Raising a lower bound with T1 and T2 operators, a few at a time: 4 electrons in 5 orbitals of the pentadienyl cation with its C4–C5 bond stretched to 2.35 Å

The pentadienyl cation (C₅H₇⁺, SMILES C=C[CH+]C=C, with its heavy atoms numbered from the left), with its C4–C5 bond stretched from 1.36 to 2.35 Å. Bond lengths in Å: C5–H12 1.08. We keep 4 electrons in 5 delocalized RHF/6-31G orbitals, named by their main parts, and freeze the other 32. Filled in the mean field: 1 = σ(C5–H12) + σ(C4–C5), 2 = σ(C5–H12) − σ(C4–C5). Empty: 3 = p(C5), 4 = σ*(C4–C5), 5 = σ*(C5–H12).

Let a_p and b_p remove an up and a down electron from orbital p, and E_pq = a_p†a_q + b_p†b_q. Then H = Σ h_pq E_pq + ½ Σ (pq|rs) (E_pq E_rs − δ_qr E_ps) is defined by these rounded integrals, with h_pq = h_qp and (pq|rs) = (qp|rs) = (rs|pq). Any others are set to zero. That can drop small repulsion integrals, apart from their mean field, which we add to h. With that and the rounding, this H is only a model of the active space. Energies are in millihartree.
h11 = −2504, h22 = −1996, h33 = −2009, h44 = −1329, h55 = −1501, h12 = −19, h14 = 111, h15 = −173, h24 = −262, h25 = −41, h45 = 41
(11|11) = 674, (11|22) = 440, (11|33) = 517, (11|44) = 308, (11|55) = 616, (22|22) = 502, (22|33) = 464, (22|44) = 411, (22|55) = 412, (33|33) = 600, (33|44) = 326, (33|55) = 474, (44|44) = 560, (44|55) = 280, (55|55) = 639
(12|12) = 63, (13|13) = 65, (14|14) = 23, (15|15) = 130, (23|23) = 32, (24|24) = 106, (25|25) = 48, (34|34) = 15, (35|35) = 26, (45|45) = 15
(11|12) = 58, (11|14) = −35, (11|15) = 40, (11|24) = 108, (11|25) = −18, (11|45) = −36, (22|12) = −39, (22|14) = −35, (22|15) = 59, (22|24) = 69, (22|25) = 43, (22|45) = 10, (33|12) = −7, (33|14) = −48, (33|15) = 106, (33|24) = 116, (33|25) = 47, (33|45) = −2, (44|12) = −53, (44|14) = −2, (44|15) = 45, (44|24) = −75, (44|25) = 15, (44|45) = 26, (55|12) = 77, (55|14) = −15, (55|15) = −19, (55|24) = 103, (55|25) = −26, (55|45) = −33
(12|14) = 23, (12|15) = −33, (12|24) = 6, (12|25) = −15, (12|45) = −8, (13|23) = −21, (13|34) = −20, (13|35) = 33, (14|15) = −29, (14|24) = −30, (14|25) = −6, (14|45) = 6, (15|24) = 23, (15|25) = 54, (15|45) = 12, (23|34) = 20, (23|35) = −3, (24|25) = 18, (24|45) = −11, (25|45) = 20, (34|35) = −7

E₀ is the lowest energy of this finite-basis H for N↑ = 2 up and N↓ = 2 down electrons. Write u_p = a_p†a_p and d_p = b_p†b_p for the occupations. ⟨H⟩ is linear in the moments, the expectation values of normal-ordered products, which make up the reduced density matrices (RDMs). As H is real, we can take the state to be real, so that a product and its adjoint have the same moment. We also average every state over exchanging up and down, so that ⟨d1⟩ = ⟨u1⟩ and so on. Minimizing ⟨H⟩ over all values of the moments that meet a chosen set of necessary conditions is a semidefinite program, and gives a lower bound (the variational 2-RDM method, or bootstrap).

The N-representability conditions that we impose are:
- Sum rules: ⟨(N↑ − 2)X⟩ = ⟨(N↓ − 2)X⟩ = 0, where X is 1, a_p†a_q or b_p†b_q.
- The square O†O has ⟨O†O⟩ ≥ 0 for every real combination O of the operators in a chosen basis, so that their moment matrix ⟨A†B⟩ is positive semidefinite. It has a block for each way of changing N↑ and N↓, up to exchanging them: a†a (with b†b and 1), a†b, aa, ba, a†a†, a†b†, a and a†. Complete blocks give the P (pair), Q (hole pair) and G (particle–hole) conditions.

For a cubic operator O, the three-body terms cancel in the anticommutator {O†, O} = O†O + OO†, which we take as its square. So ⟨{O†, O}⟩ ≥ 0 is one more condition on the same moments (Erdahl). Cubic operators in the basis get blocks of their own, with entries ⟨{A†, B}⟩. The blocks are a†aa (with b†ba) and b†aa, which if complete give the T2 condition, and aaa and baa, which give T1.

This H is small enough to diagonalize, so we do that first. To make a trial state, we take the main kets of the exact lowest state, and optimize and round their amplitudes. This trial state, which we don't normalize, gives an upper bound. In its kets, pq creates the singlet pair a_p†b_q† + a_q†b_p†, and pp creates a_p†b_p†.
ψ = 1000|11 22⟩ − 118|11 44⟩ − 67|22 55⟩ − 58|22 33⟩ − 55|11 33⟩ − 35|11 24⟩ + 35|12 55⟩ − 32|12 33⟩ − 29|11 55⟩ − 26|12 44⟩ + 18|22 45⟩ − 17|11 45⟩ − 13|15 24⟩ − 12|22 44⟩ + 11|44 55⟩ + 8|33 55⟩ + 7|33 44⟩ + 6|14 22⟩ + 5|14 33⟩ − 5|15 44⟩ + 4|24 33⟩ + 4|25 33⟩ − 3|25 44⟩
Its energy is U ≈ −6228.283, and its correlation energy, counted from its first ket, is 38. The orbitals hold 1.98, 1.96, 0.02, 0.03 and 0.02 electrons, each rounded separately. By the gap we mean U minus the lower bound, and by a gain or loss a rise or fall of the lower bound. We also use E₀ to judge our progress and decide when to stop.

We start with every linear and quadratic operator in the basis. The bound is then −6231.39.

At each step we look for single operators or small groups that would rule out the current minimizer, and shortlist them, mainly by cheap estimates that use ψ. We try each candidate by solving again, and keep the one that raises the bound most per operator. Those that we show or work through are picked afterwards: the winner, and a sample that favours large gains and violations. Choices are made before rounding, and ties or very near ties are broken arbitrarily. Gains, losses and computed bounds follow from the rounded gaps, so a very small gain or loss shows as zero. Moments, matrix entries, weights and other diagnostics are each rounded from unrounded values, so they can disagree in the last digits, or show as zero when small. Numbers are computed in floating point unless they are called proved. Proved bounds are rounded outwards, and the windows between them come from the printed numbers, as do percentages. By the minimizer we mean the optimal moments, taken near their analytic centre if they aren't unique.

In tables, O combines the new operators, and perhaps some already in the basis, so that its square has a negative average at the minimizer.

Steps 1 and 2, showing only what we keep:
step | gap | add | O | ⟨{O†, O}⟩ | in ψ | gain
1 | 3.11 | b1†a5a1, b2†a5a1 | b1†a5a1 − b2†a5a1 | −0.0050 | 0.0015 | 0.42
2 | 2.688 | b2†a5a2 | b2†a5a1 − 0.7 b1†a5a1 + 0.6 b2†a5a2 | −0.0020 | 0.0014 | 0.123

The dual solution is a certificate: it writes ⟨H⟩ as the bound plus nonnegative terms, such as weighted squares. A term's slack is its value in ψ, so the slacks add up to the gap and show where the bound, or ψ, falls short. In a tight certificate, an operator's square can therefore have a large weight only if the operator nearly annihilates ψ. A certificate's split into squares isn't unique, so squares that we quote in different places can come from different splits. If a square averages to −v at the minimizer, forcing it up to zero should raise the bound by about kv²/2, where k is its stiffness. A new operator often gains more than that, since it allows other squares too. One extra solve gives the stiffness of every square: 1/k = gᵀ(∇²Φ)⁻¹g, where g is the gradient of that average with respect to the independent moments, and Φ = −μ Σ log det is the interior-point solver's barrier, summed over the blocks and scalar inequalities, at the central path's point with μ = gap/200.

Step 3. The gap is 2.565. We try 28 candidates, and show 11.
Slack in each block or other part of the certificate, leaving out any that rounds to zero: a†a 1.22, a†b 0.28, aa 0.23, ba 0.38, a†b† 0.24, b†aa 0.22.
Terms with most slack, taking at most one from each block: the square of a1†a5 + b1†b5 + 0.86 a1†a2 + 0.86 b1†b2 + … with weight 28 has 0.32; the square of b1†a5a1 − 0.95 b2†a5a1 − 0.23 b2†a5a2 with weight 173 has 0.22.
(a) The minimizer has ⟨u2⟩ = 0.973 (0.978 in ψ) and ⟨d2a2†a5⟩ = −0.0034 (−0.0001 in ψ; coefficient 172 in ⟨H⟩, counting every term with this moment). For A = b1†a5a1, B = b2†a5a1 and C = b2†a2a1,
⟨{A†, A}⟩ = ⟨u1⟩ + ⟨u1u5⟩ − ⟨u1d1⟩ − ⟨u1d5⟩ = 0.0019
⟨{A†, B}⟩ = ⟨a1†a2⟩ − ⟨d1a1†a2⟩ − ⟨d5a1†a2⟩ = 0.0023, ⟨{B†, B}⟩ = ⟨u2⟩ + ⟨u1u5⟩ − ⟨u1d2⟩ − ⟨u2d5⟩ = 0.0030
⟨{A†, C}⟩ = −⟨a1†b2†b5a2⟩ = −0.0007, ⟨{B†, C}⟩ = ⟨u1a2†a5⟩ − ⟨d2a2†a5⟩ = 0.0023, ⟨{C†, C}⟩ = ⟨u2⟩ + ⟨u1u2⟩ − ⟨u1d2⟩ − ⟨u2d2⟩ = 0.0038
So O = A − B + 0.6C has ⟨{O†, O}⟩ = −0.0019, against 0.0013 in ψ.
Adding b2†a2a1 would give the enlarged matrix the lowest eigenvalue −0.0010, whose eigenvector's square has stiffness 80000, which suggests a gain of 0.040. It gains 0.090.
(b) The minimizer has ⟨u3⟩ = 0.0107 (0.0084 in ψ) and ⟨u5⟩ = 0.0101 (0.0087 in ψ). For A = b3a5a1 and B = b3a4a1,
⟨{A†, A}⟩ = 1 − ⟨u1⟩ − ⟨u3⟩ − ⟨u5⟩ + ⟨u1u5⟩ + ⟨u1d3⟩ + ⟨u3d5⟩ = 0.0007
⟨{A†, B}⟩ = −⟨a4†a5⟩ + ⟨u1a4†a5⟩ + ⟨d3a4†a5⟩ = 0.00203, ⟨{B†, B}⟩ = 1 − ⟨u1⟩ − ⟨u3⟩ − ⟨u4⟩ + ⟨u1u4⟩ + ⟨u1d3⟩ + ⟨u3d4⟩ = 0.0027
So O = A − 0.6B has ⟨{O†, O}⟩ = −0.00076, against 0.0013 in ψ.
Adding b3a4a1 and b3a5a1 would give eigenvalue −0.00057 and stiffness 100000, so we expect 0.016. They gain 0.019, though neither helps alone.
(c) The minimizer has ⟨u2⟩ = 0.973 (0.978 in ψ) and ⟨u1a4†a5⟩ = 0.0040 (0.0029 in ψ; coefficient −28 in ⟨H⟩). For A = b1†a5a1, B = b1†a4a1 and C = b2†a5a1,
⟨{A†, A}⟩ = ⟨u1⟩ + ⟨u1u5⟩ − ⟨u1d1⟩ − ⟨u1d5⟩ = 0.0019
⟨{A†, B}⟩ = ⟨u1a4†a5⟩ − ⟨d1a4†a5⟩ = 0.0008, ⟨{B†, B}⟩ = ⟨u1⟩ + ⟨u1u4⟩ − ⟨u1d1⟩ − ⟨u1d4⟩ = 0.0009
⟨{A†, C}⟩ = ⟨a1†a2⟩ − ⟨d1a1†a2⟩ − ⟨d5a1†a2⟩ = 0.0023, ⟨{B†, C}⟩ = −⟨a1†b5†b4a2⟩ = −0.0006, ⟨{C†, C}⟩ = ⟨u2⟩ + ⟨u1u5⟩ − ⟨u1d2⟩ − ⟨u2d5⟩ = 0.0030
So O = A − 0.8B − 0.8C has ⟨{O†, O}⟩ = −0.0013, against 0.0012 in ψ.
Adding b1†a4a1 would give eigenvalue −0.00061 and stiffness 270000, so we expect 0.050. It gains 0.122.
Gains from other candidates: b1†a2a1 → 0.070; b1†a2a1 and b1†a4a1 → 0.191; b1†a4a2 → 0.079; b1†a5a2 → 0.012; b3†a3a2 → 0.077; b3†a5a3 → 0.002; b5†a2a1 → 0.019; b5†a5a2 → 0.036.
We keep b1†a4a1. The new certificate has b1†a4a1 in the square of b1†a5a1 − 0.97 b2†a5a1 − 0.42 b1†a4a1 − 0.23 b2†a5a2, with weight 196.

Step 4. The gap is 2.443. We try 31 candidates, and show 4.
Gains from some candidates: b1†a2a1 → 0.069; b1†a4a2, b2†a4a1 and b4†a2a1 → 0.246; b3†a3a2 → 0.043; b3a4a1 and b3a4a2 → 0.008.
A larger group can help where its members can't. So when progress is slow, we may also add many of a block's operators at once, and repeatedly drop those that the certificate needs least. Of the groups along the way that are small enough for one step (never over 14) and keep over 15% of the gain that the pruning starts with, we take the one that gains most per operator. Blocks that are hardly violated or lack fewer than four operators are left out. A dash means that the operators added gain too little to be worth pruning, or that pruning left no such group. In block a†aa the pruning starts from only 64 of the missing operators.
block | lowest eigenvalue if complete | missing operators | gain from all | group left by pruning | its gain | per operator
a†aa | −0.0071 | 175 | 2.362 | u2a1, u3a1, u5a1, d1a1, b1†b2a1, b1†b5a1, b1†b3a3, b2†b1a1, b2†b5a1, b2†b3a3, d3a2, b4†b5a1, d5a1 | 0.385 | 0.030
b†aa | −0.0034 | 46 | 1.924 | b1†a2a1, b2†a2a1, b2†a5a4, b4†a2a1, b4†a4a1, b4†a5a1, b4†a4a2, b4†a5a2, b5†a5a1, b5†a5a2, b5†a5a4 | 1.051 | 0.096
baa | −0.0040 | 50 | 1.485 | b1a4a1, b2a4a1, b1a5a1, b1a4a2, b2a4a2, b1a5a2, b2a5a2, b3a4a3, b3a5a3, b2a5a4, b4a5a4 | 0.548 | 0.050
We keep b1†a2a1, b2†a2a1, b2†a5a4, b4†a2a1, b4†a4a1, b4†a5a1, b4†a4a2, b4†a5a2, b5†a5a1, b5†a5a2 and b5†a5a4.

Step 5. The gap is 1.392. We try 20 candidates, and show 10.
Slack by part: a†a 0.38, a†b 0.09, aa 0.17, ba 0.23, a†b† 0.15, b†aa 0.37.
Terms with most slack: the square of a1†a5 + b1†b5 + 0.56 a2†a5 + 0.56 b2†b5 + … with weight 256 has 0.18; the square of a1†b1† + 0.16 a2†b2† − 0.1 a1†b2† − 0.1 a2†b1† + … with weight 392 has 0.15; the square of b4†a4a1 − 0.8 b5†a5a1 − 0.69 b2†a5a1 + 0.56 b4†a5a2 + … with weight 157 has 0.14.
(a) The minimizer has ⟨u2a1†a4⟩ = 0.0055 (0.0048 in ψ; coefficient −164 in ⟨H⟩). For A = b1†a2a1, B = b1†a4a2 and C = b4†a4a1,
⟨{A†, A}⟩ = ⟨u1⟩ + ⟨u1u2⟩ − ⟨u1d1⟩ − ⟨u1d2⟩ = 0.00041
⟨{A†, B}⟩ = ⟨d1a1†a4⟩ − ⟨u2a1†a4⟩ = −0.00140, ⟨{B†, B}⟩ = ⟨u1⟩ − ⟨u1d2⟩ − ⟨u1d4⟩ + ⟨u2u4⟩ = 0.0052
⟨{A†, C}⟩ = −⟨a1†b4†b2a4⟩ = 0.00057, ⟨{B†, C}⟩ = −⟨a1†b1†b4a2⟩ = 0.0010, ⟨{C†, C}⟩ = ⟨u4⟩ + ⟨u1u4⟩ − ⟨u1d4⟩ − ⟨u4d4⟩ = 0.0025
So O = A + 0.3B − 0.3C has ⟨{O†, O}⟩ = −0.00026, against 0.00036 in ψ.
Adding b1†a4a2 would give eigenvalue −0.00061 and stiffness 150000, so we expect 0.028. It gains 0.087.
(b) The minimizer has ⟨u5d5⟩ = 0.0085 (0.0077 in ψ) and ⟨d1a1†a5⟩ = 0.0026 (0.0014 in ψ; coefficient 160 in ⟨H⟩). For A = b5†a5a4, B = b1†a5a1, C = b5†a5a1 and D = b1†a5a2,
⟨{A†, A}⟩ = ⟨u5⟩ + ⟨u4u5⟩ − ⟨u4d5⟩ − ⟨u5d5⟩ = 0.00032
⟨{A†, B}⟩ = −⟨a1†b4†b1a5⟩ = 0.00052, ⟨{B†, B}⟩ = ⟨u1⟩ + ⟨u1u5⟩ − ⟨u1d1⟩ − ⟨u1d5⟩ = 0.0017
⟨{A†, C}⟩ = ⟨u5a1†a4⟩ − ⟨d5a1†a4⟩ = −0.00022, ⟨{B†, C}⟩ = ⟨a1†a5⟩ − ⟨d1a1†a5⟩ − ⟨d5a1†a5⟩ = −0.00008, ⟨{C†, C}⟩ = ⟨u5⟩ + ⟨u1u5⟩ − ⟨u1d5⟩ − ⟨u5d5⟩ = 0.0011
⟨{A†, D}⟩ = −⟨a1†b4†b2a5⟩ = −0.00279, ⟨{B†, D}⟩ = −⟨d1a1†a2⟩ + ⟨u5a1†a2⟩ = −0.0057, ⟨{C†, D}⟩ = −⟨a1†b1†b5a2⟩ = −0.0012, ⟨{D†, D}⟩ = ⟨u1⟩ − ⟨u1d2⟩ − ⟨u1d5⟩ + ⟨u2u5⟩ = 0.0223
So O = A + 0.6B + 0.4C + 0.3D has ⟨{O†, O}⟩ = −0.00049, against 0.00030 in ψ.
Adding b1†a5a2 would give eigenvalue −0.00064 and stiffness 160000, so we expect 0.033. It gains 0.074.
Gains from other candidates: b1†a5a4 → 0.069; b3†a3a1 → 0.035; b3†a3a2 → 0.016; b3†a4a3 → 0.005; b3†a5a3 → 0.021; b4†a5a4 → 0.031; b5†a4a1 → 0.075; b1a4a1, b1a5a1 and b3a5a3 → 0.061.
We keep b1†a4a2. Since b1†a4a2 puts an electron into the nearly full orbital 1, and its adjoint puts an electron into the nearly full orbital 2, both nearly annihilate ψ, and its square averages to only 0.0045 there. The new certificate has b1†a4a2 in the square of b2†a5a1 − 0.89 b1†a5a1 − 0.86 b4†a4a1 + 0.75 b1†a2a1 + 0.33 b1†a4a2 + …, with weight 100, and its cross terms with b1†a4a2 supply −49 of the coefficient −164 of ⟨u2a1†a4⟩ in ⟨H⟩.

Step 6. The gap is 1.305. We try 17 candidates, and show 9.
(a) The minimizer has ⟨u5d5⟩ = 0.0085 (0.0077 in ψ) and ⟨a4†a5⟩ = 0.0007 (0.0012 in ψ; coefficient 164 in ⟨H⟩). For A = b5†a5a1, B = b4†a5a1, C = b4†a5a2 and D = b1†a5a4,
⟨{A†, A}⟩ = ⟨u5⟩ + ⟨u1u5⟩ − ⟨u1d5⟩ − ⟨u5d5⟩ = 0.00110
⟨{A†, B}⟩ = ⟨a4†a5⟩ − ⟨d1a4†a5⟩ − ⟨d5a4†a5⟩ = −0.001162, ⟨{B†, B}⟩ = ⟨u4⟩ + ⟨u1u5⟩ − ⟨u1d4⟩ − ⟨u4d5⟩ = 0.00288
⟨{A†, C}⟩ = −⟨a1†b4†b5a2⟩ = 0.00099, ⟨{B†, C}⟩ = ⟨u5a1†a2⟩ − ⟨d4a1†a2⟩ = −0.00591, ⟨{C†, C}⟩ = ⟨u4⟩ + ⟨u2u5⟩ − ⟨u2d4⟩ − ⟨u4d5⟩ = 0.0186
⟨{A†, D}⟩ = −⟨a1†b1†b5a4⟩ = −0.0226, ⟨{B†, D}⟩ = −⟨a1†b1†b4a4⟩ = 0.0085, ⟨{C†, D}⟩ = −⟨a1†b2†b4a4⟩ = −0.028, ⟨{D†, D}⟩ = ⟨u1⟩ − ⟨u1d4⟩ − ⟨u1d5⟩ + ⟨u4u5⟩ = 0.97
So O = A + 0.8B + 0.2C + 0.02D has ⟨{O†, O}⟩ = −0.00014, against 0.00035 in ψ.
Adding b1†a5a4 would give eigenvalue −0.00039 and stiffness 520000, so we expect 0.040. It gains 0.075.
(b) The minimizer has ⟨u5d5⟩ = 0.0085 (0.0077 in ψ). For A = b5†a5a4, B = b5†a5a1 and C = b1†a5a2,
⟨{A†, A}⟩ = ⟨u5⟩ + ⟨u4u5⟩ − ⟨u4d5⟩ − ⟨u5d5⟩ = 0.00026
⟨{A†, B}⟩ = ⟨u5a1†a4⟩ − ⟨d5a1†a4⟩ = −0.00018, ⟨{B†, B}⟩ = ⟨u5⟩ + ⟨u1u5⟩ − ⟨u1d5⟩ − ⟨u5d5⟩ = 0.0011
⟨{A†, C}⟩ = −⟨a1†b4†b2a5⟩ = −0.00268, ⟨{B†, C}⟩ = −⟨a1†b1†b5a2⟩ = −0.0011, ⟨{C†, C}⟩ = ⟨u1⟩ − ⟨u1d2⟩ − ⟨u1d5⟩ + ⟨u2u5⟩ = 0.023
So O = A + 0.3B + 0.1C has ⟨{O†, O}⟩ = −0.00012, against 0.00012 in ψ.
Adding b1†a5a2 would give eigenvalue −0.00065 and stiffness 140000, so we expect 0.030. It gains 0.064.
Gains from other candidates: b2†a4a1 → 0.053; b2†a4a2 → 0.038; b3†a3a1 → 0.049; b3†a4a3 → 0.012; b3†a5a3 → 0.026; b5†a4a1 → 0.074; b1a4a1, b1a5a1 and b3a5a3 → 0.061.
We keep b1†a5a4.

Step 7. The gap is 1.230. We try 18 candidates, and show 9.
(a) The minimizer has ⟨u5d5⟩ = 0.0084 (0.0077 in ψ). For A = b5†a5a4, B = b5†a5a1 and C = b1†a5a2,
⟨{A†, A}⟩ = ⟨u5⟩ + ⟨u4u5⟩ − ⟨u4d5⟩ − ⟨u5d5⟩ = 0.00024
⟨{A†, B}⟩ = ⟨u5a1†a4⟩ − ⟨d5a1†a4⟩ = −0.00017, ⟨{B†, B}⟩ = ⟨u5⟩ + ⟨u1u5⟩ − ⟨u1d5⟩ − ⟨u5d5⟩ = 0.0011
⟨{A†, C}⟩ = −⟨a1†b4†b2a5⟩ = −0.00265, ⟨{B†, C}⟩ = −⟨a1†b1†b5a2⟩ = −0.0012, ⟨{C†, C}⟩ = ⟨u1⟩ − ⟨u1d2⟩ − ⟨u1d5⟩ + ⟨u2u5⟩ = 0.023
So O = A + 0.3B + 0.1C has ⟨{O†, O}⟩ = −0.00014, against 0.00012 in ψ.
Adding b1†a5a2 would give eigenvalue −0.00056 and stiffness 180000, so we expect 0.028. It gains 0.055.
(b) For A = b1†a2a1, B = b5†a5a4, C = b4†a4a2 and D = b5†a4a1,
⟨{A†, A}⟩ = ⟨u1⟩ + ⟨u1u2⟩ − ⟨u1d1⟩ − ⟨u1d2⟩ = 0.000484
⟨{A†, B}⟩ = 0, ⟨{B†, B}⟩ = ⟨u5⟩ + ⟨u4u5⟩ − ⟨u4d5⟩ − ⟨u5d5⟩ = 0.00024
⟨{A†, C}⟩ = ⟨a1†b4†b1a4⟩ = 0.000237, ⟨{B†, C}⟩ = ⟨a2†b5†b4a5⟩ = 0.00007, ⟨{C†, C}⟩ = ⟨u4⟩ + ⟨u2u4⟩ − ⟨u2d4⟩ − ⟨u4d4⟩ = 0.00112
⟨{A†, D}⟩ = −⟨a1†b4†b2a5⟩ = −0.00265, ⟨{B†, D}⟩ = −⟨u4a1†a5⟩ + ⟨d5a1†a5⟩ = −0.00106, ⟨{C†, D}⟩ = −⟨a1†b4†b5a2⟩ = 0.00122, ⟨{D†, D}⟩ = ⟨u5⟩ + ⟨u1u4⟩ − ⟨u1d5⟩ − ⟨u4d5⟩ = 0.0226
So O = A + 0.7B − 0.4C + 0.2D has ⟨{O†, O}⟩ = −0.00010, against 0.00011 in ψ.
Adding b5†a4a1 would give eigenvalue −0.00036 and stiffness 600000, so we expect 0.039. It gains 0.059.
Gains from other candidates: b1†a5a3, b3†a5a1 and b5†a3a2 → 0.033; b2†a4a1 → 0.054; b2†a4a2 → 0.040; b3†a3a1 → 0.052; b4†a5a4 → 0.017; b5†a4a2 → 0.027; b1a5a1 and b3a5a3 → 0.002.
We keep b5†a4a1. Since b5†a4a1 takes an electron from the nearly empty σ*(C4–C5), and its adjoint takes an electron from the nearly empty σ*(C5–H12), both nearly annihilate ψ, and its square averages to only 0.021 there. The new certificate has b5†a4a1 in the square of b1†a2a1 + 0.58 b5†a5a2 + 0.42 b4†a4a1 − 0.37 b4†a5a1 + 0.19 b5†a4a1 + …, with weight 186, and its cross terms with b5†a4a1 supply 26 of the coefficient 30 of ⟨a4†b4†b5a5⟩ in ⟨H⟩.

Step 8. The gap is 1.171. We try 17 candidates, and show 9.
(a) The minimizer has ⟨u1d5⟩ = 0.0017 (0.0026 in ψ) and ⟨u5⟩ = 0.0096 (0.0087 in ψ). For A = b1a5a1, B = b1a4a1 and C = b3a5a3,
⟨{A†, A}⟩ = 1 − 2⟨u1⟩ − ⟨u5⟩ + ⟨u1u5⟩ + ⟨u1d1⟩ + ⟨u1d5⟩ = 0.0034
⟨{A†, B}⟩ = −⟨a4†a5⟩ + ⟨u1a4†a5⟩ + ⟨d1a4†a5⟩ = 0.0044, ⟨{B†, B}⟩ = 1 − 2⟨u1⟩ − ⟨u4⟩ + ⟨u1u4⟩ + ⟨u1d1⟩ + ⟨u1d4⟩ = 0.024
⟨{A†, C}⟩ = ⟨a1†b1†b3a3⟩ = −0.061, ⟨{B†, C}⟩ = 0, ⟨{C†, C}⟩ = 1 − 2⟨u3⟩ − ⟨u5⟩ + ⟨u3u5⟩ + ⟨u3d3⟩ + ⟨u3d5⟩ = 0.99
So O = A − 0.2B + 0.06C has ⟨{O†, O}⟩ = −0.0012, against 0.0010 in ψ.
Adding b1a4a1, b1a5a1 and b3a5a3 would give eigenvalue −0.0012 and stiffness 130000, so we expect 0.094. They gain 0.085, though none of them helps alone.
(b) The minimizer has ⟨u2⟩ = 0.973 (0.978 in ψ). For A = b1†a5a1, B = b2†a4a1, C = b1†a4a2 and D = b4†a2a1,
⟨{A†, A}⟩ = ⟨u1⟩ + ⟨u1u5⟩ − ⟨u1d1⟩ − ⟨u1d5⟩ = 0.00181
⟨{A†, B}⟩ = −⟨a1†b4†b5a2⟩ = 0.00142, ⟨{B†, B}⟩ = ⟨u2⟩ + ⟨u1u4⟩ − ⟨u1d2⟩ − ⟨u2d4⟩ = 0.01857
⟨{A†, C}⟩ = ⟨a1†a5†a4a2⟩ = 0.00106, ⟨{B†, C}⟩ = −⟨a1†b1†b2a2⟩ = −0.00555, ⟨{C†, C}⟩ = ⟨u1⟩ − ⟨u1d2⟩ − ⟨u1d4⟩ + ⟨u2u4⟩ = 0.00575
⟨{A†, D}⟩ = −⟨a1†b2†b5a4⟩ = 0.0012, ⟨{B†, D}⟩ = −⟨a2†b2†b4a4⟩ = 0.1159, ⟨{C†, D}⟩ = ⟨a1†b1†b4a4⟩ = −0.0116, ⟨{D†, D}⟩ = ⟨u4⟩ + ⟨u1u2⟩ − ⟨u1d4⟩ − ⟨u2d4⟩ = 0.966
So O = A − B − 0.9C + 0.1D has ⟨{O†, O}⟩ = −0.00089, against 0.0028 in ψ.
Adding b2†a4a1 would give eigenvalue −0.00078 and stiffness 96000, so we expect 0.029. It gains 0.078.
Gains from other candidates: b1†a5a2 → 0.063; b1†a5a3 and b3†a5a1 → 0.001; b3†a3a1 → 0.049; b3†a3a2 → 0.032; b3†a4a3 → 0.016; b3†a5a3 → 0.028; b5†a4a2 → 0.032.
We keep b2†a4a1. To see why b2†a4a1 and b4†a2a1 go together, note that b2†a4a1|11 44⟩ = −b4†a2a1|11 22⟩. These kets have amplitudes −118 and 1000 in ψ, so they cancel in b2†a4a1 − 0.12 b4†a2a1. Its square averages to 0.0079 in ψ, against 0.022 for b2†a4a1 alone. The new certificate has b2†a4a1 in the square of b1†a5a1 − 0.68 b2†a5a1 − 0.35 b2†a4a1 − 0.27 b1†a4a1 + …, with weight 176, and its cross terms with b2†a4a1 supply −34 of the coefficient −212 of ⟨d4a1†a2⟩ in ⟨H⟩.

Step 9. The gap is 1.093. We try 16 candidates, and show 6.
(a) The minimizer has ⟨u4d4⟩ = 0.0156 (0.0151 in ψ) and ⟨u2⟩ = 0.972 (0.978 in ψ). For A = b4†a5a4, B = b4†a4a1, C = b2†a4a1 and D = b2†a5a4,
⟨{A†, A}⟩ = ⟨u4⟩ + ⟨u4u5⟩ − ⟨u4d4⟩ − ⟨u4d5⟩ = 0.00159
⟨{A†, B}⟩ = −⟨u4a1†a5⟩ + ⟨d4a1†a5⟩ = 0.00015, ⟨{B†, B}⟩ = ⟨u4⟩ + ⟨u1u4⟩ − ⟨u1d4⟩ − ⟨u4d4⟩ = 0.0025
⟨{A†, C}⟩ = ⟨a1†b4†b2a5⟩ = 0.00262, ⟨{B†, C}⟩ = ⟨a2†a4⟩ − ⟨d1a2†a4⟩ − ⟨d4a2†a4⟩ = −0.0045, ⟨{C†, C}⟩ = ⟨u2⟩ + ⟨u1u4⟩ − ⟨u1d2⟩ − ⟨u2d4⟩ = 0.0189
⟨{A†, D}⟩ = ⟨a2†a4⟩ − ⟨d4a2†a4⟩ − ⟨d5a2†a4⟩ = −0.0347, ⟨{B†, D}⟩ = ⟨a1†b2†b4a5⟩ = −0.0099, ⟨{C†, D}⟩ = −⟨u4a1†a5⟩ + ⟨d2a1†a5⟩ = 0.001, ⟨{D†, D}⟩ = ⟨u2⟩ − ⟨u2d4⟩ − ⟨u2d5⟩ + ⟨u4u5⟩ = 0.97
So O = A − 0.3B − 0.2C + 0.03D has ⟨{O†, O}⟩ = −0.00015, against 0.00018 in ψ.
Adding b4†a5a4 would give eigenvalue −0.00062 and stiffness 450000, so we expect 0.086. It gains 0.104.
(b) The minimizer has ⟨u2u5⟩ = 0.0034 (0.0060 in ψ) and ⟨a2†b3†b5a3⟩ = 0.0016 (0.0000 in ψ; coefficient −12 in ⟨H⟩). For A = b5†a5a2, B = b3†a5a3 and C = b5†a4a1,
⟨{A†, A}⟩ = ⟨u5⟩ + ⟨u2u5⟩ − ⟨u2d5⟩ − ⟨u5d5⟩ = 0.00082
⟨{A†, B}⟩ = −⟨a2†b3†b5a3⟩ = −0.00159, ⟨{B†, B}⟩ = ⟨u3⟩ + ⟨u3u5⟩ − ⟨u3d3⟩ − ⟨u3d5⟩ = 0.0024
⟨{A†, C}⟩ = ⟨a1†a4†a5a2⟩ = −0.0030, ⟨{B†, C}⟩ = 0, ⟨{C†, C}⟩ = ⟨u5⟩ + ⟨u1u4⟩ − ⟨u1d5⟩ − ⟨u4d5⟩ = 0.023
So O = A + 0.6B + 0.1C has ⟨{O†, O}⟩ = −0.00059, against 0.00048 in ψ.
Adding b3†a5a3 would give eigenvalue −0.0011 and stiffness 57000, so we expect 0.034. It gains 0.038.
Gains from other candidates: b3†a3a1 → 0.068; b3†a4a3 → 0.025; b5†a4a2 → 0.032; b1a4a1, b1a5a1 and b3a5a3 → 0.073.
We keep b4†a5a4, which takes two electrons from σ*(C4–C5) and σ*(C5–H12) and puts one into σ*(C4–C5). Note that (b4†a5a4)†|11 24⟩ = (b2†a5a4)†|11 22⟩. These kets have amplitudes −35 and 1000 in ψ, so they cancel in the adjoint of b4†a5a4 + 0.035 b2†a5a4. Its square averages to 0.00037 in ψ, against 0.0016 for b4†a5a4 alone. The new certificate has b4†a5a4 in the square of b4†a5a4 + 0.65 b1†a5a1 − 0.56 b2†a4a1 − 0.43 b2†a5a2 + …, with weight 124, and its cross terms with b4†a5a4 supply 107 of the coefficient 212 of ⟨a2†b4†b2a4⟩ in ⟨H⟩.

Step 10. The gap is 0.989. We try 15 candidates, and show 8.
Slack by part: a†a 0.30, a†b 0.06, aa 0.13, ba 0.15, a†b† 0.11, b†aa 0.24.
Terms with most slack: the square of a1†a5 + b1†b5 + 0.58 a2†a5 + 0.58 b2†b5 + … with weight 248 has 0.16; the square of b1†a5a1 − 0.78 b2†a5a1 − 0.58 b4†a4a1 + 0.51 b4†a5a4 + … with weight 182 has 0.11; the square of a1†b1† + 0.23 a2†b2† + 0.08 a3†b3† + 0.07 a5†b5† + … with weight 411 has 0.11.
add | lowest eigenvector of the enlarged matrix | eigenvalue −v | eigenvector's square in ψ | k | kv²/2 | gain
b1†a5a2 | 0.4 b5†a5a1 + 0.4 b5†a5a2 + 0.4 b5†a5a4 + 0.2 b1†a5a2 + … | −0.00023 | 0.00031 | 560000 | 0.015 | 0.030
b1†a5a3, b3†a5a1, b5†a3a2 | 0.9 b3†a5a1 − 0.5 b5†a3a2 − 0.07 b1†a5a3 | −0.0011 | 0.0021 | 47000 | 0.028 | 0.023
b2†a4a2 | 0.6 b1†a2a1 + 0.4 b2†a4a2 + 0.3 b4†a4a2 − 0.3 b4†a5a1 + … | −0.00018 | 0.00011 | 540000 | 0.009 | 0.036
b3†a3a1 | 0.6 b3†a3a1 + 0.5 b2†a5a1 − 0.5 b1†a5a1 − 0.2 b2†a2a1 + … | −0.0013 | 0.00018 | 54000 | 0.046 | 0.057
b3†a3a2 | 0.6 b2†a5a2 + 0.6 b3†a3a2 + 0.2 b2†a4a1 + 0.2 b1†a2a1 + … | −0.0010 | 0.00015 | 44000 | 0.022 | 0.048
b3†a5a3 | 0.7 b5†a5a2 + 0.5 b3†a5a3 − 0.3 b5†a5a1 − 0.3 b2†a5a2 + … | −0.0012 | 0.00002 | 55000 | 0.040 | 0.045
b5†a2a1 | 0.6 b1†a5a1 − 0.4 b2†a5a2 − 0.4 b2†a5a1 − 0.021 b5†a2a1 + … | −0.00017 | 0.00044 | 880000 | 0.013 | 0.035
b1a4a1, b1a5a1, b3a5a3 | b1a5a1 − 0.2 b1a4a1 + 0.06 b3a5a3 | −0.00073 | 0.00092 | 140000 | 0.037 | 0.037
We keep b3†a3a1. The new certificate has b3†a3a1 in the square of b1†a5a1 + 0.83 b5†a5a2 − 0.74 b2†a5a1 − 0.27 b3†a3a1 + …, with weight 87, and its cross terms with b3†a3a1 supply 47 of the coefficient 132 of ⟨a1†b3†b5a3⟩ in ⟨H⟩.

Step 11. The gap is 0.932. We try 13 candidates, and show 6.
add | eigenvector | −v | in ψ | k | kv²/2 | gain
b1†a5a2 | 0.5 b5†a5a1 + 0.4 b5†a5a2 + 0.3 b1†a4a1 + 0.2 b1†a5a2 + … | −0.00025 | 0.00033 | 590000 | 0.018 | 0.036
b3†a3a2 | 0.5 b3†a3a2 − 0.5 b5†a5a2 + 0.4 b1†a2a1 + 0.3 b2†a5a2 + … | −0.00051 | 0.000031 | 140000 | 0.018 | 0.040
b3†a4a3 | 0.6 b4†a5a4 − 0.5 b5†a5a4 − 0.4 b3†a4a3 + 0.3 b1†a4a1 + … | −0.00039 | 0.00023 | 150000 | 0.011 | 0.025
b5†a2a1 | 0.6 b1†a5a1 − 0.4 b2†a5a2 − 0.4 b2†a5a1 − 0.023 b5†a2a1 + … | −0.00021 | 0.00045 | 750000 | 0.017 | 0.045
b5†a4a2 | 0.6 b4†a4a1 − 0.4 b5†a5a4 + 0.3 b5†a5a2 − 0.2 b5†a4a2 + … | −0.00012 | 0.00027 | 1500000 | 0.011 | 0.023
b1a4a1, b1a5a1, b3a5a3 | b1a5a1 − 0.2 b1a4a1 + 0.06 b3a5a3 | −0.00076 | 0.00092 | 140000 | 0.040 | 0.035
We keep b5†a2a1.

Step 12. The gap is 0.887. We try 14 candidates.
As a check, we then solve for each operator not yet in block b†aa, with these gains: b1†a3a1 → 0.000; b1†a3a2 → 0.000; b1†a5a2 → 0.041; b1†a4a3 → 0.000; b1†a5a3 → 0.000; b2†a3a1 → 0.000; b2†a3a2 → 0.000; b2†a4a2 → 0.028; b2†a4a3 → 0.000; b2†a5a3 → 0.000; b3†a2a1 → 0.000; b3†a4a1 → 0.000; b3†a5a1 → 0.000; b3†a3a2 → 0.035; b3†a4a2 → 0.000; b3†a5a2 → 0.000; b3†a4a3 → 0.024; b3†a5a3 → 0.040; b3†a5a4 → 0.000; b4†a3a1 → 0.000; b4†a3a2 → 0.000; b4†a4a3 → 0.000; b4†a5a3 → 0.000; b5†a3a1 → 0.000; b5†a3a2 → 0.000; b5†a4a2 → 0.019; b5†a4a3 → 0.000; b5†a5a3 → 0.000.
The best of these is also the best of our candidates. We keep b1†a5a2.

Step 13. The gap is 0.846. We try 13 candidates, and show 6.
add | eigenvector | −v | in ψ | k | kv²/2 | gain
b2†a4a2 | 0.5 b1†a2a1 + 0.4 b2†a4a2 + 0.4 b4†a4a1 + 0.3 b4†a4a2 + … | −0.00017 | 0.000051 | 740000 | 0.011 | 0.038
b3†a3a2 | 0.6 b1†a2a1 + 0.4 b3†a3a2 − 0.4 b5†a5a2 − 0.3 b2†a2a1 + … | −0.00030 | 0.000037 | 260000 | 0.012 | 0.029
b3†a5a3 | 0.5 b1†a5a1 − 0.5 b5†a5a4 − 0.4 b3†a5a3 + 0.3 b5†a5a1 + … | −0.00034 | 0.000056 | 310000 | 0.018 | 0.043
b3†a5a4, b4†a5a3, b5†a5a3 | 0.8 b5†a5a3 − 0.5 b3†a5a4 − 0.3 b4†a5a3 | −0.00031 | 0.00052 | 300000 | 0.014 | 0.018
b5†a4a2 | 0.5 b4†a4a1 + 0.5 b5†a5a2 + 0.3 b1†a4a1 − 0.2 b5†a4a2 + … | −0.000085 | 0.00027 | 2000000 | 0.007 | 0.018
b1a4a1, b1a5a1, b3a5a3 | b1a5a1 − 0.2 b1a4a1 + 0.06 b3a5a3 | −0.00068 | 0.00091 | 160000 | 0.037 | 0.033
We keep b3†a5a3, which takes two electrons from p(C5) and σ*(C5–H12) and puts one into p(C5). The new certificate has b3†a5a3 in the square of b1†a5a1 − 0.54 b5†a5a4 − 0.53 b2†a5a1 − 0.45 b3†a5a3 + …, with weight 92.

Step 14. The gap is 0.803. We try 14 candidates, and show 6.
(a) The minimizer has ⟨u1d5⟩ = 0.0017 (0.0026 in ψ) and ⟨u5⟩ = 0.0093 (0.0087 in ψ). For A = b1a5a1, B = b1a4a1 and C = b3a5a3,
⟨{A†, A}⟩ = 1 − 2⟨u1⟩ − ⟨u5⟩ + ⟨u1u5⟩ + ⟨u1d1⟩ + ⟨u1d5⟩ = 0.00360
⟨{A†, B}⟩ = −⟨a4†a5⟩ + ⟨u1a4†a5⟩ + ⟨d1a4†a5⟩ = 0.0042, ⟨{B†, B}⟩ = 1 − 2⟨u1⟩ − ⟨u4⟩ + ⟨u1u4⟩ + ⟨u1d1⟩ + ⟨u1d4⟩ = 0.024
⟨{A†, C}⟩ = ⟨a1†b1†b3a3⟩ = −0.0596, ⟨{B†, C}⟩ = 0, ⟨{C†, C}⟩ = 1 − 2⟨u3⟩ − ⟨u5⟩ + ⟨u3u5⟩ + ⟨u3d3⟩ + ⟨u3d5⟩ = 0.98
So O = A − 0.2B + 0.06C has ⟨{O†, O}⟩ = −0.00074, against 0.0010 in ψ.
Adding b1a4a1, b1a5a1 and b3a5a3 would give eigenvalue −0.00073 and stiffness 160000, so we expect 0.043. They gain 0.038, though none of them helps alone.
(b) The minimizer has ⟨u2u5⟩ = 0.0038 (0.0060 in ψ) and ⟨u2u3⟩ = 0.0026 (0.0043 in ψ). For A = b1†a2a1, B = b5†a5a2, C = b3†a3a2 and D = b4†a4a2,
⟨{A†, A}⟩ = ⟨u1⟩ + ⟨u1u2⟩ − ⟨u1d1⟩ − ⟨u1d2⟩ = 0.00053
⟨{A†, B}⟩ = ⟨a1†b5†b1a5⟩ = 0.000290, ⟨{B†, B}⟩ = ⟨u5⟩ + ⟨u2u5⟩ − ⟨u2d5⟩ − ⟨u5d5⟩ = 0.00089
⟨{A†, C}⟩ = ⟨a1†b3†b1a3⟩ = −0.00039, ⟨{B†, C}⟩ = −⟨a3†b5†b3a5⟩ = 0.00039, ⟨{C†, C}⟩ = ⟨u3⟩ + ⟨u2u3⟩ − ⟨u2d3⟩ − ⟨u3d3⟩ = 0.00107
⟨{A†, D}⟩ = ⟨a1†b4†b1a4⟩ = 0.00006, ⟨{B†, D}⟩ = −⟨a4†b5†b4a5⟩ = −0.00062, ⟨{C†, D}⟩ = −⟨a3†b4†b3a4⟩ = 0.00012, ⟨{D†, D}⟩ = ⟨u4⟩ + ⟨u2u4⟩ − ⟨u2d4⟩ − ⟨u4d4⟩ = 0.00110
So O = A − B + 0.7C − 0.6D has ⟨{O†, O}⟩ = −0.00025, against 0.00010 in ψ.
Adding b3†a3a2 would give eigenvalue −0.00023 and stiffness 370000, so we expect 0.010. It gains 0.024.
Gains from other candidates: b2†a4a2 → 0.023; b3†a4a3 → 0.021; b5†a4a2 → 0.017; b1a5a1, b1a5a2 and b3a5a3 → 0.019.
We keep b3†a3a2.

Step 15. The gap is 0.779. We try 12 candidates, and show 5.
add | eigenvector | −v | in ψ | k | kv²/2 | gain
b2†a4a2 | 0.5 b2†a4a2 + 0.3 b4†a4a2 + 0.3 b4†a4a1 + 0.3 b1†a2a1 + … | −0.00017 | 0.000049 | 490000 | 0.007 | 0.025
b3†a4a3 | 0.5 b4†a4a1 − 0.5 b4†a4a2 + 0.4 b3†a4a3 − 0.3 b4†a5a4 + … | −0.00018 | 0.00011 | 410000 | 0.007 | 0.016
b5†a4a2 | 0.6 b4†a4a1 + 0.4 b5†a5a2 + 0.3 b1†a4a1 − 0.2 b5†a4a2 + … | −0.000078 | 0.00021 | 2200000 | 0.007 | 0.018
b1a4a1, b1a5a1, b3a5a3 | b1a5a1 − 0.2 b1a4a1 + 0.06 b3a5a3 | −0.00067 | 0.00091 | 150000 | 0.034 | 0.033
b1a5a1, b1a5a2, b3a5a3 | 0.9 b1a5a1 + 0.4 b1a5a2 + 0.04 b3a5a3 | −0.00025 | 0.00036 | 430000 | 0.013 | 0.017
We keep b2†a4a2.

Step 16. The gap is 0.754. We try 14 candidates, and show 6.
add | eigenvector | −v | in ψ | k | kv²/2 | gain
b1†a5a3, b3†a5a1, b5†a3a2 | 0.9 b3†a5a1 − 0.5 b5†a3a2 − 0.07 b1†a5a3 | −0.00054 | 0.0021 | 58000 | 0.008 | 0.008
b3†a4a3 | 0.5 b4†a4a2 − 0.4 b3†a4a3 + 0.4 b2†a4a2 + 0.3 b1†a4a1 + … | −0.00018 | 0.000074 | 550000 | 0.009 | 0.020
b3†a5a4, b4†a5a3, b5†a5a3 | 0.8 b5†a5a3 − 0.5 b3†a5a4 − 0.3 b4†a5a3 | −0.00019 | 0.00051 | 320000 | 0.006 | 0.009
b5†a4a2 | 0.5 b5†a5a4 − 0.5 b4†a4a1 − 0.3 b5†a5a2 + 0.2 b5†a4a2 + … | −0.000059 | 0.00018 | 3200000 | 0.006 | 0.013
b1a4a1, b1a5a1, b3a5a3 | b1a5a1 − 0.2 b1a4a1 + 0.06 b3a5a3 | −0.00065 | 0.00091 | 150000 | 0.032 | 0.031
b1a5a1, b1a5a2, b3a5a3 | 0.9 b1a5a1 + 0.4 b1a5a2 + 0.04 b3a5a3 | −0.00025 | 0.00035 | 440000 | 0.014 | 0.019
We keep b3†a4a3, which takes two electrons from p(C5) and σ*(C4–C5) and puts one into p(C5).

Step 17. The gap is 0.734. We try 14 candidates, and show 7.
Slack by part: a†a 0.15, a†b 0.03, aa 0.06, ba 0.17, a†b† 0.11, b†aa 0.21.
Gains from some candidates: b1†a5a3, b3†a4a1, b3†a5a1 and b5†a3a2 → 0.025; b3†a5a4, b4†a3a2, b4†a4a3 and b4†a5a3 → 0.024; b3†a5a4, b4†a5a3, b5†a4a3 and b5†a5a3 → 0.014; b5†a4a2 → 0.012; b1a4a1, b1a5a1, b2a5a2 and b3a5a3 → 0.050; b1a4a1, b1a5a1 and b3a5a3 → 0.029; b1a5a1, b1a5a2 and b3a5a3 → 0.020.
We again add many operators at once and prune them. In block a†aa the pruning starts from only 64 of the missing operators.
block | lowest eigenvalue if complete | missing operators | gain from all | group left by pruning | its gain | per operator
a†aa | −0.0046 | 175 | 0.655 | u1a2, u2a1, u3a1, u3a2, u4a1, u5a2, d1a1, b1†b2a1, b1†b3a3, d2a2, b2†b3a3, b2†b5a5, b4†b5a1, d5a1 | 0.118 | 0.0084
b†aa | −0.0021 | 23 | 0.215 | b1†a3a1, b1†a5a3, b2†a5a3, b3†a2a1, b3†a4a1, b3†a5a1, b4†a3a1, b5†a3a1, b5†a3a2, b5†a4a2 | 0.164 | 0.016
baa | −0.0015 | 50 | 0.353 | b2a2a1, b1a4a1, b2a4a1, b1a5a1, b1a4a2, b2a4a2, b1a5a2, b2a5a2, b3a4a3, b3a5a3, b4a5a4, b5a5a4 | 0.211 | 0.018
We keep b2a2a1, b1a4a1, b2a4a1, b1a5a1, b1a4a2, b2a4a2, b1a5a2, b2a5a2, b3a4a3, b3a5a3, b4a5a4 and b5a5a4.

Step 18. The gap is 0.523. We try 22 candidates, and show 7.
Slack by part: a†a 0.13, a†b 0.01, aa 0.02, ba 0.11, a†b† 0.10, b†aa 0.09, baa 0.06.
Terms with most slack: the square of a1†a5 + b1†b5 + 0.45 a2†a5 + 0.45 b2†b5 + … with weight 265 has 0.13; the square of a1†b1† + 0.39 a2†b2† − 0.17 a1†b2† − 0.17 a2†b1† + … with weight 327 has 0.10.
add | eigenvector | −v | in ψ | k | kv²/2 | gain
b5†a4a2 | 0.5 b5†a5a4 + 0.5 b4†a4a2 − 0.3 b5†a5a2 + 0.2 b5†a4a2 + … | −0.000061 | 0.000082 | 3800000 | 0.007 | 0.016
b1a2a1 | 0.6 b1a5a1 + 0.4 b2a4a1 + 0.4 b1a4a2 − 0.009 b1a2a1 + … | −0.000077 | 0.00015 | 5100000 | 0.015 | 0.014
b1a2a1, b3a3a1, b5a5a1 | 0.8 b1a5a1 − 0.3 b1a4a1 + 0.2 b2a4a1 − 0.2 b2a5a2 + … | −0.00014 | 0.00019 | 2900000 | 0.028 | 0.040
b4a2a1 | b1a5a1 − 0.2 b2a5a2 − 0.2 b1a4a1 + 0.06 b4a2a1 + … | −0.0000064 | 0.00013 | 27000000 | 0.001 | 0.002
b4a5a2 | 0.7 b1a5a1 − 0.3 b1a5a2 + 0.3 b2a4a1 + 0.1 b4a5a2 + … | −0.000084 | 0.00021 | 3100000 | 0.011 | 0.016
b1a5a4 | 0.8 b1a5a1 − 0.4 b1a4a2 + 0.3 b1a5a2 − 0.1 b1a5a4 + … | −0.000067 | 0.000088 | 7800000 | 0.018 | 0.020
b2a5a4 | 0.9 b1a5a1 + 0.2 b1a5a2 − 0.2 b1a4a2 + 0.1 b2a5a4 + … | −0.000055 | 0.000094 | 8500000 | 0.013 | 0.017
We keep b1a5a4.

At steps 2 and 14 we also tried adding many operators at once and pruning them, but got no better small group. With 40 operators added, the bound is −6228.786 and the gap is 0.503. We stop here to keep the program small.

To judge what completing one block would gain, we can add up kv²/2 over the negative eigenvectors that it would have at the last minimizer:
block | lowest eigenvalue | Σ kv²/2 | gain
a†aa | −0.0018 | 0.66 | 0.424
b†aa | −0.00068 | 0.13 | 0.108
aaa | 0 | 0 | 0.000
baa | −0.00052 | 0.10 | 0.122
Completing every cubic block would leave a gap of 0.075.

The sum-of-squares certificate for the conditions that we chose, rounded to rational numbers and verified in exact arithmetic, proves E₀ ≥ −6228.786. These are some of its main squares:
weight | operator | slack
702 | b4a4 − 0.19 b4a2 − 0.19 b2a4 + 0.11 b2a2 + … | 0.01
341 | b1a5a1 − 0.22 b2a5a2 − 0.18 b1a4a2 + 0.17 b2a4a2 + … | 0.04
338 | b1†a5a1 − 0.47 b2†a5a1 + 0.33 b4†a4a2 + 0.3 b4†a5a4 + … | 0.01
274 | b1†a2a1 + 0.48 b5†a5a4 − 0.47 b4†a5a1 + 0.45 b4†a4a2 + … | 0.02
198 | b4†a4a1 + 0.37 b4†a5a2 − 0.24 b2†a2a1 − 0.23 b1†a4a2 + … | 0.01
55 | b1a4a2 + 0.93 b2a4a1 − 0.76 b1a5a2 − 0.68 b2a4a2 + … | 0.03
Note that b4a4|11 44⟩ = b2a2|11 22⟩. These kets have amplitudes −118 and 1000 in ψ, so they cancel in b4a4 + 0.12 b2a2. Its square averages to 0.0015 in ψ, against 0.015 for b4a4 alone.

With the trial state, we have proved −6228.786 ≤ E₀ ≤ −6228.282, a window of 0.504, or 1.3% of ψ's correlation energy. Our earlier diagonalization gave E₀ ≈ −6228.340, so the lower bound is off by 0.446 and the upper by 0.058.